Five spin-½ electrons on Haldane's sphere at 2l = 5 with V₀ and V₁ repulsion, total spin 3/2

N = 5 spin-½ electrons share the 6 orbitals of one Landau level on a sphere, a finite shell with l = 5/2. That is one flux quantum above the value 2l = N − 1 of the ferromagnetic ν = 1 state. With n_m the number of pairs of angular momentum 2l − m (spin triplets for odd m, singlets otherwise), and Haldane's pseudopotentials V_m as coefficients,
H = n₀ + 0.25 n₁.
Bound the lowest energy E with total spin S = 3/2.

After allowing for any numerical error, bounds are rounded outwards (lower ones down, upper ones up), and the certificate's constant down. Gaps come from the printed numbers, and the shares of the excess are rounded to sum to 100%.

The 6 numbers n_m ≥ 0 sum to 10, of which S(S + 1)/2 + 3N(N − 2)/8 = 15/2 are triplets. Spread evenly over the pair states they give 2.435, the mean energy of all 84 states with S = S_z = 3/2. The best S = 3/2 vector in 12 occupation states (5 ms) gives E ≤ 1.260. Gaps to the upper bound are given as shares of the 1.175 gained below that mean.

Minimizing ⟨H⟩ over mean n_m, under conditions that every state obeys, bounds E from below. The rank-k density multipole has the square G_k = 5 + 2 Σ R_k(m) n_m ≥ 0, where the 6j symbol in R_k(m) = 6(−1)^m{5/2 5/2 5−m; 5/2 5/2 k} makes it a polynomial in x = (5 − m)(6 − m)/17.5 − 1: R₁ = x, R₂ = (105 x² + 6 x − 35)/64. The spin density gives G′_k = 15 + 2 (Σ_triplet − 3 Σ_singlet) R_k n_m ≥ 0.
With G₁ alone, the minimum 1.004 has n₁ = 225/56, n₂ = 2.5 and n₃ = 195/56, where R₁ ≈ 0.143, −0.314, −0.657 and G₁ = 0.
With G₁ and G₂ alone, the minimum 1.037 has n₁ ≈ 4.15, n₂ = 2.5, n₃ ≈ 3.05 and n₅ = 11/36, where R₂ ≈ −0.500, −0.414, 0.100, 1.000 and G₁ = G₂ = 0.
Each row gives the bound, and the multipole that its minimum violates most (relative to its constant term), both from unrounded n_m.
conditions | E ≥ | gap | worst multipole | time
G_k, k ≤ 1 | 1.004 | 22% | G₂ = −0.39 | <1 ms
G_k, k ≤ 2 | 1.037 | 19% | all ≥ 0 | <1 ms
all G_k, G′_k | 1.037 | 19% | all ≥ 0 | <1 ms

A rounded certificate for the full linear program subtracts
0.219 G₁ + 0.083 G₂ + 0.064 (triplets − 15/2)
from H, leaving the constant −1.03000 and pair energies ≥ 0.20642. So E ≥ 10·0.20642 − 1.03000 ≥ 1.034. The best trial state's excess of 0.226 over that sits, by unrounded values, in G₁ (41%), G₂ (31%) and n₄ (25%), with the other 3% in smaller terms. The unrounded certificate, which isn't printed, proves the stronger 1.037.

For cubic O, O†O + OO† has no three-body part, so it constrains the n_m too. Its positivity for O = a†a†a† (T1: 10 blocks up to 2×2, 10 ms) gives 1.124 (gap 12%). Adding O = a†a†a (T2: 15 blocks up to 6×6, 40 ms) gives 1.126 (gap 11%). In all, 1.126 ≤ E ≤ 1.260, with the lower bound from the run with T2, whose own certificate isn't printed.

The mean n_m at each optimum, and the structure factor from all the unrounded n_m (uncertified):
m | x | spread evenly | linear program | + T1, T2 | best trial
0 | 0.71 | 1.31 | 0 | 0.00 | 0.01
1 | 0.14 | 4.50 | 4.15 | 4.51 | 5.00
2 | −0.31 | 0.83 | 2.50 | 2.08 | 1.72
3 | −0.66 | 2.50 | 3.05 | 2.55 | 2.09
4 | −0.89 | 0.36 | 0 | 0.42 | 0.77
5 | −1.00 | 0.50 | 0.31 | 0.44 | 0.41
G_k/5 for k = 1, …, 5, linear program: 0, 0, 1.01, 0.69, 0.52.
+ T1, T2: 0.00, 0.14, 0.69, 0.72, 0.64.
Best trial: 0.09, 0.17, 0.44, 0.68, 0.79.

The same conditions, spin by spin:
S | E ≥ | E ≤
1/2 | 1.124 | 1.169
3/2 | 1.126 | 1.260
5/2 | 1.337 | 1.501
The ground state must have S = 1/2 or 3/2. A Zeeman term −B S_z forces S = 5/2 when B > 0.375, and can't when 0 ≤ B < 0.084.